Density-matrix conditions for an open chain of 10 sites in the Hubbard model

The 10 sites have one orbital each, and the nine bonds are 1–2–…–10. The Hamiltonian is H = −t Σ hᵢⱼ + U Σ nᵢ↑nᵢ↓, where hᵢⱼ = Σσ (c†ᵢσ cⱼσ + h.c.) hops along a bond. Here t = 1 and U = 4, so energies are in units of t.

We bound E₀, the lowest energy of this finite lattice model with 10 electrons and any spin, by minimizing ⟨H⟩ under conditions that every two-electron density matrix obeys. The dual solutions are verified in interval arithmetic.

Bounds are rounded outwards (lower ones down, upper ones up). Gaps, gains and their percentages come from the printed numbers.

The one-electron levels are ±1.919, ±1.683, ±1.310, ±0.831 and ±0.285, so 10 free electrons close a shell below a gap of 0.570. The best determinant found, which breaks spin symmetry with |n↑ − n↓| up to 0.88, gives E₀ ≤ −4.248 and a Lanczos vector of spin 0 over 63,504 determinants gives E₀ ≤ −5.380, a correlation energy of 1.132.

Averaged over spin rotations and the symmetry (1↔10, 2↔9, 3↔8, 4↔7, 5↔6), the one- and two-electron density matrices have 1355 distinct entries, which fix ⟨H⟩ and are tied by ⟨Σnᵢ⟩ = 10 and ⟨c†c(Σnᵢ − 10)⟩ = 0. Condition D asks for ⟨A†A⟩ ≥ 0 for every combination A of products cc, which gives blocks of 55 singlet and 45 triplet pairs. Alone, it lets all 45 electron pairs take the ground state of two electrons with the one-body terms divided by 9. That energy is at least −0.4010 for a singlet and −0.4002 for a triplet, so E₀ ≥ 45×(−0.4010) = −18.0450. This puts 7.47 electrons in one orbital.

Q does the same for c†c†, and G for c†c less a constant, with 100 charge and 100 spin operators. T1 and T2 ask for ⟨A†A + AA†⟩ ≥ 0 with A made of ccc or of c†cc, in which three-electron terms cancel. Here their terms lie on at most two sites or on one of the 8 connected triples. Symmetry splits the blocks further.

conditions | largest block | seconds | E₀ ≥ | gap/correlation energy
DQ | 30 | 1.6 | −8.055 | 236%
DG | 50 | 3.3 | −5.788 | 36%
DQG | 50 | 4.1 | −5.733 | 31%
DQG + T1 | 53 | 4.8 | −5.600 | 19%
DQG + T2 terms within a bond | 50 | 3.3 | −5.733 | 31%
DQG + T2 terms on any two sites | 140 | 5.1 | −5.514 | 12%
DQG + T1 + T2 | 164 | 8.1 | −5.469 | 7.9%

The optima found violate the missing conditions by these lowest eigenvalues, for A with a unit vector of coefficients over distinct products of spin orbitals.

optimum | Q (singlet, triplet) | G (charge, spin) | T1 (spin ½, 3/2) | T2 (spin ½, 3/2)
D | −3.8, −3.8 | −16, −30 | −2.7, −1.4 | −12, −11
DQ | imposed | −0.76, −0.74 | −0.13, −0.073 | −0.74, −0.65
DG | −0.066, −0.012 | imposed | −0.030, −0.017 | −0.041, −0.038
DQG | imposed | imposed | −0.017, −0.015 | −0.039, −0.039
DQG + T1 | imposed | imposed | imposed | −0.027, −0.042

A most violated T2 operator at the DQG optimum has 0%, 95% and 5% of its weight on one, two and three sites. Of the 0.264 that T1 and T2 gain together, T1 alone brings 50% and T2 within bonds 0%. Taking one block out of DQG lowers its unrounded bound by 0.297 for G's spin block, 0.125 for G's charge block, 0.045 for D's singlets and 0.045 for Q's singlets, and by under 0.001 for D's triplets or Q's triplets. Some of the uncertified optimal moments compare with the symmetry-averaged trial state's as follows.

moment | DQ | DQG | all five | trial state
⟨n₁↑n₁↓⟩ | 0.048 | 0.064 | 0.070 | 0.071
⟨n₂↑n₂↓⟩ | 0.053 | 0.095 | 0.100 | 0.099
⟨n₃↑n₃↓⟩ | 0.053 | 0.088 | 0.095 | 0.098
⟨n₄↑n₄↓⟩ | 0.055 | 0.094 | 0.100 | 0.100
⟨n₅↑n₅↓⟩ | 0.054 | 0.091 | 0.099 | 0.100
⟨h₁₂⟩ | 1.513 | 1.194 | 1.236 | 1.278
⟨h₂₃⟩ | 0.745 | 0.874 | 0.810 | 0.746
⟨h₃₄⟩ | 1.337 | 1.068 | 1.114 | 1.166
⟨h₄₅⟩ | 0.832 | 0.938 | 0.883 | 0.801
⟨h₅₆⟩ | 1.304 | 1.041 | 1.088 | 1.147
⟨S₁·S₂⟩ | −1.291 | −0.501 | −0.500 | −0.529
⟨S₂·S₃⟩ | −0.383 | −0.271 | −0.232 | −0.194
⟨S₃·S₄⟩ | −1.040 | −0.392 | −0.402 | −0.436
⟨S₄·S₅⟩ | −0.447 | −0.313 | −0.266 | −0.219
natural occupation 4 | 1.838 | 1.666 | 1.657 | 1.657
natural occupation 5 | 1.774 | 1.389 | 1.419 | 1.476
natural occupation 6 | 0.226 | 0.611 | 0.580 | 0.524
natural occupation 7 | 0.162 | 0.334 | 0.343 | 0.342

As the electron number N varies, the first three rungs give these lower bounds.

N | best determinant | trial spin | E₀ ≤ | DQ | DG | DQG | last gap/correlation energy
6 | −6.631 | 0 | −7.602 | −8.738 | −7.817 | −7.774 | 18%
7 | −6.409 | 1/2 | −7.604 | −9.295 | −8.041 | −7.935 | 28%
8 | −5.850 | 0 | −7.304 | −9.533 | −7.898 | −7.728 | 29%
9 | −5.074 | 1/2 | −6.472 | −9.174 | −7.213 | −7.056 | 42%
10 | −4.248 | 0 | −5.380 | −8.055 | −5.788 | −5.733 | 31%
11 | −1.074 | 1/2 | −2.472 | −5.174 | −3.528 | −3.056 | 42%
12 | 2.150 | 0 | 0.696 | −1.533 | −0.706 | 0.272 | 29%